The mixture A₄B₃ in a one-dimensional trap, with Gaussian forces

Four bosons A of mass 6 and three bosons B of mass 1 move in ℝ, each with p²/2m + ½mx² (ħ = ω = 1). A pair at distance r has V = exp(−r²) for AA, V = −exp(−r²) for AB and V = exp(−r²) for BB. E is the ground-state energy.

Bounds, including those on the pairs' levels, are rounded outwards (lower ones down, upper ones up). The gap and percentages come from the printed numbers.

The total mass is 24 + 3 = 27. Post's identity makes H − 1/2 a sum of pair terms ½wp² + ½kr² + V, with k = mm′/27 and w = (m + m′)²/(27mm′). Bazley's projection certifies their levels.
pair | number | k | w | √(wk) | first order | level ≥
AA | 6 | 4/3 | 4/27 | 0.4444 | 0.2222 + 0.8660 | 1.0471
AB | 12 | 2/9 | 49/162 | 0.25926 | 0.1296 − 0.6794 | −0.6393
BB | 3 | 1/27 | 4/27 | 0.07407 | 0.0370 + 0.5774 | 0.1884
So E ≥ 0.5 + 6 × 1.0471 − 12 × 0.6393 + 3 × 0.1884 = −0.3238.

The internal kinetic energy of A₄ and B₃ can be reshared, since any normalized mix of pᵢ − P/N, pⱼ − P′/N′ and two species' relative momentum is conjugate to r, with P and P′ their total momenta. A share s from N bosons of total mass M gives like pairs w = 4s/M, and n unlike pairs √w = Σ√(s(N − 1)²/Mn) + √((M + M′)²/27MM′n). A gives 0.17 (was 8/9) to AA and 0.83 (was 1/9) to AB; B gives 0.88 (was 8/9) to AB and 0.12 (was 1/9) to BB (0.31 s to optimize).
pair | w, rounded down | √(wk) | first order | level ≥
AA | 0.17 × 1/6 ≥ 0.028333 | 0.1944 | 0.0972 + 0.9342 | 0.9901
AB | [√(0.83 × 1/32) + √(0.88 × 1/9) + √(1/32)]² ≥ 0.42317 | 0.30666 | 0.1533 − 0.6482 | −0.5831
BB | 0.12 × 4/3 ≥ 0.16000 | 0.07698 | 0.0385 + 0.5699 | 0.1919
Now E ≥ 0.5 + 6 × 0.9901 − 12 × 0.5831 + 3 × 0.1919 = 0.0191.

From above take exp(−½Σar²), with a = 0.84 for AA, 0.49 for AB and −0.11 for BB. A pair has ⟨r²⟩ = (1/2)R and ⟨exp(−r²)⟩ = (1 + R)^(−1/2), where R is its resistance in a network of conductances a. Modes within A have stiffness 4 × 0.84 + 3 × 0.49 = 4.83 and within B have stiffness 4 × 0.49 − 3 × 0.11 = 1.63. Energies are rounded up.
pair | R | (1/4)a(1/m + 1/m′) | (1/4)kR | ⟨V⟩ | all such pairs
AA | 2/4.83 ≈ 0.4141 | 0.0700 | 0.1381 | 0.8410 | 6.2946
AB | (3/4)/4.83 + (2/3)/1.63 + 1/5.880 ≈ 0.7343 | 0.1430 | 0.0408 | −0.7593 | −6.9060
BB | 2/1.63 ≈ 1.227 | −0.0550 | 0.0114 | 0.6702 | 1.8798
With the centre of mass, E ≤ 1.7684.

So 0.0191 ≤ E ≤ 1.7684. The gap 1.7493 is 11% of the trial state's Σ|⟨V⟩| = 16.2, and resharing closed 16% of Post's. Gaussians of the unrounded widths overshoot the reshared levels by totals of 0.0366 for AA, 0.1040 for AB and 1.5669 for BB, leaving 0.0418 for the trial state's extra kinetic energy and rounding. Attraction wins, as E is below the free 3.5. Without the trap this state has internal energy −0.084 or less, so some of the atoms bind by themselves.

Changing only AB gives:
V for AB | A's share to AB | Post | reshared | upper
exp(−r²) | 0.44 | 14.379 | 14.484 | 16.317
−0.5 exp(−r²) | 0.66 | 4.493 | 4.670 | 6.159
−2 exp(−r²) | 0.916 | −10.511 | −9.822 | −7.794